Ground-state conditions that use the Hamiltonian: 6 electrons in 7 orbitals of 1,2,4,5-tetrazine

1,2,4,5-tetrazine (C₂H₂N₄, SMILES c1nncnn1, with its heavy atoms numbered from the left). Bond lengths in Å: N3–C4, C4–N5 1.32; N5–N6 1.30. We keep 6 electrons in 7 localized RHF/6-31G orbitals, and freeze the other 36. Filled in the mean field: 1 = σ(C4–N5), 2 = sp(N5), 3 = π(N3–C4–N5). Empty: 4 = π*(C4–N5–N6), 5 = σ*(C4–N5), 6 = outer sp(N5), 7 = outer π(C4–N5). Outer orbitals lie beyond the valence shells.

H = Σ h_pq E_pq + ½ Σ (pq|rs)(E_pq E_rs − δ_qr E_ps), where E_pq = a_p†a_q + b_p†b_q, and a and b annihilate up and down electrons. Our bounds are for this finite model, defined by these rounded integrals, with h_pq = h_qp, (pq|rs) = (qp|rs) = (rs|pq) and all others zero. Repulsion integrals under 15 were replaced by their mean field. All energies are in millihartree.
h11 = −3803, h22 = −3092, h33 = −2498, h44 = −2413, h55 = −2439, h66 = −1661, h77 = −1620, h12 = −174, h13 = −38, h15 = 265, h23 = −18, h25 = 110, h26 = 501, h34 = 267, h37 = 365, h45 = 29, h46 = 7, h47 = −233, h56 = 72, h57 = −7, h67 = −9
(11|11) = 811, (11|22) = 525, (11|33) = 457, (11|44) = 501, (11|55) = 715, (11|66) = 450, (11|77) = 463, (22|22) = 781, (22|33) = 350, (22|44) = 490, (22|55) = 517, (22|66) = 630, (22|77) = 415, (33|33) = 408, (33|44) = 376, (33|55) = 448, (33|66) = 310, (33|77) = 367, (44|44) = 480, (44|55) = 491, (44|66) = 415, (44|77) = 399, (55|55) = 687, (55|66) = 445, (55|77) = 455, (66|66) = 564, (66|77) = 374, (77|77) = 395
(12|12) = 28, (13|13) = 40, (14|14) = 25, (15|15) = 167, (23|23) = 18, (24|24) = 45, (25|25) = 33, (26|26) = 136, (34|34) = 81, (35|35) = 20, (37|37) = 44, (45|45) = 30, (47|47) = 61, (56|56) = 19, (57|57) = 16, (67|67) = 29
(11|15) = −54, (11|25) = −43, (11|26) = −113, (11|34) = −37, (11|37) = −95, (11|47) = 44, (11|56) = −32, (22|12) = 36, (22|15) = −134, (22|26) = −176, (22|34) = −120, (22|37) = −59, (22|47) = 93, (33|15) = 19, (33|25) = −22, (33|26) = −49, (33|34) = 20, (33|37) = −57, (33|56) = −19, (44|15) = −65, (44|26) = −105, (44|34) = −58, (44|37) = −68, (44|47) = 49, (44|56) = −19, (55|15) = −32, (55|25) = −33, (55|26) = −118, (55|34) = −20, (55|37) = −103, (55|47) = 35, (55|56) = −35, (66|12) = 27, (66|15) = −101, (66|26) = −105, (66|34) = −88, (66|37) = −41, (66|47) = 66, (77|15) = −20, (77|26) = −64, (77|34) = −19, (77|37) = −48, (77|47) = 22, (77|56) = −16
(12|15) = −21, (12|25) = −18, (12|56) = 16, (13|24) = −20, (13|45) = 31, (13|67) = 15, (14|24) = 16, (14|35) = 17, (14|57) = −17, (15|26) = 66, (15|34) = 88, (15|47) = −75, (17|45) = −16, (23|24) = −26, (23|67) = 18, (24|45) = −16, (24|67) = −29, (26|34) = 45, (26|37) = 35, (26|47) = −56, (34|47) = −57

We want to raise a lower bound on the energy E of the lowest singlet by using that it is an eigenstate, and not just any state. The variational 2-RDM (two-electron reduced density matrix) lower bound, or bootstrap, is a semidefinite program. Its unknowns are the one- and two-body moments (expectation values), and it minimizes ⟨H⟩ under conditions that the true state meets. The moments that it finds, the minimizer, need not be those of any state. They can be taken real, and averaged over spin rotations. They obey the sum rules ⟨N⟩ = 6, ⟨E_pq N⟩ = 6⟨E_pq⟩ and ⟨S²⟩ = 0, with ⟨b_p†a_q S₊⟩ = 0 since S₊ = Σ a_p†b_p annihilates a singlet. The usual conditions are ⟨O†O⟩ ≥ 0 for every O that removes two electrons (the P condition), adds two (Q) or moves one (G), and each splits into a singlet and a triplet block by the spin of O. We first tried the removal, attachment and spin-flip conditions below on top of P, Q and G, with thresholds just under the exact ones, but together they closed under 1% of the gap. So, to give them more to do, we start with P and G alone. At each step we try further conditions, going on to larger ones, up to a limit, if none gains much. We shortlist them by their results, and from that list keep the cheapest that gains at least three quarters as much as the best.

For orbital 1, say, α1 = a1†a1, β1 = b1†b1, α1′ = 1 − α1, n1 = E11, m1 = 2 − n1, S1 is its spin, and z1, s1 and d1 project on zero, single and double occupation. A configuration lists the number of electrons in each orbital. The upper bound comes from a trial state, here the lowest singlet eigenvector, at −11681.204. Its main configurations, with their weights rounded down, are 2220000 97.2%, 2202000 0.59%, 1211100 0.58%, 0220200 0.34%, 2020020 0.30%, 2022000 0.17%. Numbers are computed in floating point unless they are called proved. Proved bounds are rounded outwards. Unproved energies and gains can be off by 1 in their last digit, as we round them so that they add up. Working uses the printed numbers, an expectation value given without working uses the unrounded moments, and a 0 may be a small number rounded.

If O takes the state into sectors whose energies are all at least E + Δ, then ⟨O†[H, O]⟩ ≥ Δ⟨O†O⟩. With O a combination of single annihilators (removal) or creators (attachment), this is a matrix condition on the two-body moments, as in the extended Koopmans theorem. For spin flips, O is a combination of the a_p†b_q, and we add the same inequality for O†, which cancels the three-body terms.

We need proved thresholds Δ. The trial state proves E ≤ −11681.203, and P, Q and G prove these bounds on the neighbouring sectors, all rounded outwards.
Removing an electron gives a doublet, at least −11186.594. So removal energies are at least −11186.594 − (−11681.203) ≥ 494.
Adding an electron gives a doublet, at least −11537.241. So attachment energies are at least −11537.241 − (−11681.203) ≥ 143.
Flipping a spin gives a triplet, at least −11439.855. So spin-flip energies are at least −11439.855 − (−11681.203) ≥ 241.

Step 1. P and G give −11688.735, which leaves a gap of 7.531. We show a few of the moments, rounded, in units of 10⁻⁴. We mostly pick ones that differ a lot from the trial state's, or that a test below depends on.
moment | meaning | trial state | minimizer
d4 | π*(C4–N5–N6) doubly occupied | 81 | 152
d7 | outer π(C4–N5) doubly occupied | 3 | 9
m2 | holes in sp(N5) | 148 | 224
z2 | sp(N5) empty | 51 | 32
m2m3 | holes in sp(N5) times holes in π(N3–C4–N5) | 31 | 204
S2·S3 | spin correlation of sp(N5) and π(N3–C4–N5) | −1 | −90
E51² | a pair from σ(C4–N5) to σ*(C4–N5) | −1182 | −1390
Against the trial state, the minimizer changes the terms of H that move no electrons by +8.48. Among the others, it saves most on moving a pair from σ(C4–N5) to σ*(C4–N5) (−3.48), then a pair from sp(N5) to π*(C4–N5–N6) (−2.87), then a pair from π(N3–C4–N5) to π*(C4–N5–N6) (−2.13).
With K = n4 + n5 + n6 + n7 electrons excited, ⟨K(K − 1)⟩/⟨K⟩ would be 1 for double excitations alone. It is 1.02 in the trial state and 1.57 in the minimizer, whose excitations come in larger bunches.

The largest Δ at which each condition holds in the trial state is 521 for removal, 168 for attachment and 263 for spin flips, and in the minimizer 522, 173 and 35. That leaves out the eigenvectors of the right-hand side's matrix with eigenvalues under 0.0001.

At each step we search separately for broken removal, attachment and spin-flip inequalities, and reserve up to two numbered tests for them in this step, and up to one in each later step, even if other kinds of test promise more. To find the other numbered tests, we scan thousands of simple inequalities at the minimizer, and pick a few that it breaks, favouring short ones with a large estimated gain.

(1) This tests the energy of flipping a spin in sp(N5) and outer sp(N5), with O = a2†b2 + a6†b6. We write out the commutator's largest terms, with the moments as plain numbers, and add the others last.
⟨[O†, [H, O]]⟩ = ⟨−16 E41E42 + 138 E21 + 48 S2·S3 − (128/3) E12E65 − (64/3) E62E15 − 48 E23E76 − 24 E73E26 + …⟩ = −16(−0.032) + 138(0.0032) + 48(−0.009) − (128/3)(−0.0086) − (64/3)(0.0169) − 48(−0.0021) − 24(0.0042) + 0.2 ≈ 0.73
⟨O†O + OO†⟩ = ⟨m2 + n6 − 2 z2 − 2 d6 + (8/3) S2·S6⟩ = 0.0118
With Δ = 241, ⟨[O†, [H, O]]⟩ − Δ⟨O†O + OO†⟩ = 0.73 − 241(0.0118) ≈ −2.11, which is impossible. The trial state gives 0.29.

(2) Let T = S3 + S4 + S7, the spin of π(N3–C4–N5), π*(C4–N5–N6) and outer π(C4–N5), and X = s3 − s4 − s7. If just 3 is singly occupied, X = 1 and a spin is left over, so T² ≥ ¾. Otherwise X ≤ 0. So T² ≥ ¾X.
⟨T² − ¾X⟩ = ⟨(3/2) s4 + (3/2) s7 + 2 S3·S4 + 2 S3·S7 + 2 S4·S7⟩ = (3/2)(44) + (3/2)(6) + 2(−54) + 2(−8) + 2(1) = −47, which is impossible. The trial state gives 13.1.

Erdahl's T1 condition is ⟨O†O + OO†⟩ ≥ 0 for any sum O of products of three annihilators. The three-body terms cancel. T2 is like T1, but for products of a creator followed by two annihilators. T2′ extends T2 by letting each of its two squares add its own single annihilators, on any of the same orbitals, to O. Three sets in braces give the orbitals for each of O's three factors. We can ask that a few orbitals have a positive reduced density matrix, with only the electron numbers and spins that the other orbitals can complete. Its higher moments are new unknowns, shared with any other condition on those orbitals.
A condition's cost is its number of Lagrange multipliers: one for an equation or inequality, and r(r + 1)/2 for each spin block with r rows, which makes 3724 for P, Q and G. Its least eigenvalue is that of its matrix at the current minimizer, in the moments' units, with a row for each distinct product of operators. Its gain is the rise in the bound when we add it and solve again. A density matrix has a row for each allowed state. Higher moments are chosen to make the least eigenvalue as large as possible, even where kept conditions share them.
To search for good orbitals for a type of condition, we estimate the gains of many choices, solve with up to three of the most promising, and list the best. Other candidates may just take the orbitals of a numbered test. In all we solve with 11 conditions, and list 9.
condition | cost | least eigenvalue | gain
(1) alone | 1 | – | 0.182
T2′ on {5}†{1}{5} | 22 | −7.8 | 0.141
T1 on {1}{1,4}{3,5} | 24 | −15 | 0.452
removal energies ≥ 494 | 28 | – | 0.000
attachment energies ≥ 143 | 28 | – | 0.000
density matrix of {3,4,7} | 105 | −3.8 | 0.578
triplet Q | 231 | −8.6 | 0.220
singlet Q | 406 | −180 | 3.716
spin-flip energies ≥ 241 | 1225 | – | 0.328
We keep singlet Q, and the gap falls to 3.815.

Step 2.
moment | meaning | trial state | minimizer
d5 | σ*(C4–N5) doubly occupied | 40 | 57
m1m2 | holes in σ(C4–N5) times holes in sp(N5) | 21 | 118
m2n5 | holes in sp(N5) times electrons in σ*(C4–N5) | 31 | 122
S3·S5 | spin correlation of π(N3–C4–N5) and σ*(C4–N5) | 12 | 22
E51² | a pair from σ(C4–N5) to σ*(C4–N5) | −1182 | −1308
⟨K(K − 1)⟩/⟨K⟩ is 1.67, against 1.02 in the trial state.

(3) W = S1·S5 − S3·S5 vanishes unless σ*(C4–N5) has an unpaired electron. If only orbital 1 has one too, W ≥ −¾, and if only 3 has, W ≥ −¼. If both have, W is 0 in the quartet and ±½√3 in the doublets. So, rounding down, W ≥ −⅞ s5.
⟨⅞ s5 + S1·S5 − S3·S5⟩ = ⅞(62) + (−49) − 22 = −16.75, which is impossible. The trial state gives 4.2. Mixing in 16.75/20.95 ≈ 80% of the trial state would repair it, so alone it can close at most that much of the gap.

(4) The spin of σ*(C4–N5) can't pair fully with σ(C4–N5) and π*(C4–N5–N6) at once. They have spin j ≤ 1, and its product with a spin ½ is at least −(j + 1)/2. So S5·(S1 + S4) ≥ −s5.
⟨s5 + S1·S5 + S4·S5⟩ = 62 + (−49) + (−19) = −6, which is impossible. The trial state gives 8.1.

The stability condition is ⟨[O†, [H, O]]⟩ ≥ 0 for every combination O of the E_pq, which keeps N and S and so can't lower the energy.
We solve with 14 conditions, and list 11.
condition | cost | least eigenvalue | gain
(3) alone | 1 | – | 0.192
removal energies ≥ 494 | 28 | – | 0.000
attachment energies ≥ 143 | 28 | – | 0.000
density matrix of {1,3,5} | 105 | −1.1 | 0.429
density matrix of {1,4,5} | 105 | −0.93 | 0.676
density matrix of {3,4,7} | 105 | −0.32 | 0.049
T1 on {1}{4,5}{1,3,5,7} | 106 | −10 | 0.388
T2′ on {4,5}†{1}{4,5} | 115 | −13 | 0.362
triplet Q | 231 | −5.5 | 0.199
stability condition | 1225 | – | 0.000
spin-flip energies ≥ 241 | 1225 | – | 0.000
The last addition has cut the gain of the density matrix of {3,4,7} from 0.578 to 0.049. We keep the density matrix of {1,4,5}, and the gap falls to 3.139.

Step 3.
moment | meaning | trial state | minimizer
m1m2 | holes in σ(C4–N5) times holes in sp(N5) | 21 | 109
m2n4 | holes in sp(N5) times electrons in π*(C4–N5–N6) | 92 | 144
m2n5 | holes in sp(N5) times electrons in σ*(C4–N5) | 31 | 99
E51² | a pair from σ(C4–N5) to σ*(C4–N5) | −1182 | −1285
E21n4 | an electron from σ(C4–N5) to sp(N5), times electrons in π*(C4–N5–N6) | −2 | −25
⟨K(K − 1)⟩/⟨K⟩ is 1.62, against 1.02 in the trial state.

(5) This tests the amplitude for moving an electron from σ(C4–N5) to sp(N5) with the T1 operators u = a2b4a6, v = a1b4a6 and w = a2b4a5, writing (u,v) for ⟨u†v + vu†⟩.
(u,u) = ⟨α2β4α6 + α2′β4′α6′⟩ = ⟨½ m2 − ¼ m2n4 − ¼ m2n6 + ¼ n4n6 − ⅓ S2·S4 + ⅓ S2·S6 − ⅓ S4·S6⟩ = ½(164) − ¼(144) − ¼(201) + ¼(62) − ⅓(1) + ⅓(−31) − ⅓(−1) ≈ 0.9
(v,v) = ⟨α1β4α6 + α1′β4′α6′⟩ = ⟨½ m1 − ¼ m1n4 − ¼ m1n6 + ¼ n4n6 − ⅓ S1·S4 + ⅓ S1·S6 − ⅓ S4·S6⟩ = ½(169) − ¼(110) − ¼(68) + ¼(62) − ⅓(12) + ⅓(5) − ⅓(−1) = 53.5
(w,w) = ⟨α2β4α5 + α2′β4′α5′⟩ = ⟨½ m2 − ¼ m2n4 − ¼ m2n5 + ¼ n4n5 − ⅓ S2·S4 + ⅓ S2·S5 − ⅓ S4·S5⟩ = ½(164) − ¼(144) − ¼(99) + ¼(104) − ⅓(1) + ⅓(3) − ⅓(−16) ≈ 53
(u,v) = ⟨−a2†a1 + a2†a1β4 + a2†a1α6⟩ = ⟨−½ E21 + ⅓ E21n4 + ⅙ E21n6 + ⅙ E41E24 − ⅙ E61E26⟩ = −½(23) + ⅓(−25) + ⅙(−4) + ⅙(10) − ⅙(−10) ≈ −17.2
(u,w) = ⟨−a6†a5α2′ + a6†a5β4⟩ = ⟨−⅙ E65m2 + ⅓ E65n4 − ⅙ E62E25 + ⅙ E45E64⟩ = −⅙(−6) + ⅓(−6) − ⅙(−17) + ⅙(8) ≈ 3.2
(v,w) = ⟨a1†a6†a5a2⟩ = ⟨⅙ E12E65 − ⅙ E62E15⟩ = ⅙(−95) − ⅙(165) ≈ −43
For O = 5u + 3v + 2w, (O,O) = 25(0.9) + 9(53.5) + 4(53) + 30(−17.2) + 20(3.2) + 12(−43) = −252, which is impossible. The trial state gives 253. So alone it can close at most 252/505 ≈ 50% of the gap.

Braces limit O to some orbitals. Doublet or quartet limits O to that spin.
We solve with 36 conditions, and list 12. From a long list like this one we also drop some at random, but never the best of all.
condition | cost | least eigenvalue | gain
(5) alone | 1 | – | 0.049
attachment energies ≥ 143 | 28 | – | 0.000
removal energies ≥ 494 | 28 | – | 0.000
T1 on {4}{1,2}{5,6} | 46 | −9.9 | 0.110
density matrices of {1,2,5} and {1,2,6} | 210 | −1.6 | 0.562
triplet Q | 231 | −3.3 | 0.016
quartet T2 on {1,2,4,5}†{1,4,5}{3,4,5} | 300 | −9.4 | 0.596
T2′ on {1,2,6} | 606 | −11 | 0.273
T1 on {1,2,3,4,5} | 875 | −17 | 0.803
spin-flip energies ≥ 241 | 1225 | – | 0.000
T1 on {1,3,4}{1,2,3,5}{1,2,3,7} | 1516 | −13 | 0.764
T2 on {1,2,3,4,5}†{1,5}{3,4,5} | 1865 | −15 | 0.985
We keep T1 on {1,2,3,4,5}, and the gap falls to 2.336.

Step 4. The unit is now 10⁻⁵.
moment | meaning | trial state | minimizer
d7 | outer π(C4–N5) doubly occupied | 32 | 98
m1m2 | holes in σ(C4–N5) times holes in sp(N5) | 205 | 883
m2n5 | holes in sp(N5) times electrons in σ*(C4–N5) | 308 | 902
S3·S7 | spin correlation of π(N3–C4–N5) and outer π(C4–N5) | −80 | −85
E62² | a pair from sp(N5) to outer sp(N5) | −11114 | −11807
Against the trial state, the minimizer changes the terms of H that move no electrons by +4.17. Among the others, it saves most on moving a pair from sp(N5) to outer sp(N5) (−0.94), then a pair from σ(C4–N5) to σ*(C4–N5) (−0.90), then a pair from π(N3–C4–N5) to outer π(C4–N5) (−0.71).
⟨K(K − 1)⟩/⟨K⟩ is 1.45, against 1.02 in the trial state.

(6) An odd number of electrons in π(N3–C4–N5) leaves a net spin. With Y = m3 − 1 and T = S3 + 2 S7, Y + 2Tz is odd, so its square is at least 1, and averaging over rotations gives 3Y² + 4T² ≥ 3.
⟨Y²⟩ = ⟨1 − m3 + 2 z3⟩ = 100000 − 2516 + 2(746) = 98976
⟨T²⟩ = ⟨¾ s3 + 3 s7 + 4 S3·S7⟩ = ¾(1024) + 3(66) + 4(−85) = 626
⟨3Y² + 4T² − 3⟩ = 3(98976) + 4(626) − 300000 = −568, which is impossible. The trial state gives 90.

We solve with 21 conditions, and list 12.
condition | cost | least eigenvalue | gain
density matrix of {3,7} | 15 | −5.8 | 0.015
removal energies ≥ 494 | 28 | – | 0.000
attachment energies ≥ 143 | 28 | – | 0.000
(6) for every choice of orbitals | 42 | – | 0.015
triplet Q | 231 | 1.1 | 0.000
spin-flip energies ≥ 241 | 1225 | – | 0.000
T2′ on {1,2,6}†{1,6}{2,3,5,6} | 1771 | −65 | 0.182
T1 on {2,4,6}{1,2,3,4}{1,3,4,5,6} | 1901 | −112 | 0.291
T1 on {1,2,3,4,5,6} | 2695 | −129 | 0.637
T2′ on {1,2,5,6} | 2928 | −139 | 0.321
quartet T2 on {1,2,3,4,5,7}†{1,3,4,5,6}{2,3,4,5,6} | 4095 | −110 | 0.987
T2′ on {1,2,3,4}†{1,2,3}{2,3,4,5} | 4761 | −97 | 0.312
We keep quartet T2 on {1,2,3,4,5,7}†{1,3,4,5,6}{2,3,4,5,6}, and the gap falls to 1.349.

Step 5. The unit is now 10⁻⁴.
moment | meaning | trial state | minimizer
m1m2 | holes in σ(C4–N5) times holes in sp(N5) | 21 | 62
m2m3 | holes in sp(N5) times holes in π(N3–C4–N5) | 31 | 60
m2n5 | holes in sp(N5) times electrons in σ*(C4–N5) | 31 | 74
E62² | a pair from sp(N5) to outer sp(N5) | −1111 | −1182
E51E43 | electrons from σ(C4–N5) to σ*(C4–N5) and from π(N3–C4–N5) to π*(C4–N5–N6) | −1459 | −1491
⟨K(K − 1)⟩/⟨K⟩ is 1.29, against 1.02 in the trial state.

We solve with 11 conditions, and list 10.
condition | cost | least eigenvalue | gain
attachment energies ≥ 143 | 28 | – | 0.000
removal energies ≥ 494 | 28 | – | 0.000
triplet Q | 231 | 1.8 | 0.000
spin-flip energies ≥ 241 | 1225 | – | 0.000
T1 on {1,2,3,4,5,6} | 2695 | −5.5 | 0.169
T2′ on {1,2,5,6} | 2928 | −4.3 | 0.044
T1 on {1,2,3}{1,3,4,5,6,7}{2,3,4,5,6,7} | 4774 | −3.3 | 0.133
all of T1 | 6958 | −6.3 | 0.448
quartet T2 on {2,3,4,5,6,7}†{1,3,4,5,6,7}{2,3,4,5,6,7} | 8001 | −4.8 | 0.373
T2′ on {2,3,4,6,7}†{1,2,3}{2,5,6,7} | 9925 | −1.3 | 0.016
We keep all of T1, and the gap falls to 0.901.

How much does the threshold matter? The least spin-flip energy, from the sectors' lowest eigenvalues, is 256.8. We impose the spin-flip condition with several thresholds, valid or not.
Δ | bound at the start | with our other additions
41 | −11688.733 | −11682.105
241 | −11688.407 | −11682.105
268 | −11687.916 | −11681.615
293 | −11660.331 | −11638.499
363 | over 100 above the trial state | over 100 above the trial state
From Δ = 293 on, a result lies above the trial state's −11681.204. So a threshold that is only guessed can give a false bound.

Our five additions cost 12439. Leaving out each addition in turn would lose 0.036, 0.000, 0.000, 0.228 and 0.448. So T1 on {1,2,3,4,5}, for one, could now be dropped. For comparison, P, Q and G leave 3.616 alone, or 0.101 with all of T2′.

For the conditions that we kept, the Lagrange multipliers write H as a constant plus terms with nonnegative expectation values (a sum-of-squares certificate, too long to print). Rounding them and the trial state, checking in exact arithmetic and rounding the result outwards proves −11682.106 ≤ E ≤ −11681.203.
Evaluating the certificate in the trial state shows where the remaining gap is, rounded so as to add up: 0.062 in P, 0.421 in G, 0.016 in singlet Q, 0.160 in quartet T2 on {1,2,3,4,5,7}†{1,3,4,5,6}{2,3,4,5,6} and 0.242 in all of T1. The other conditions have under 0.001 each.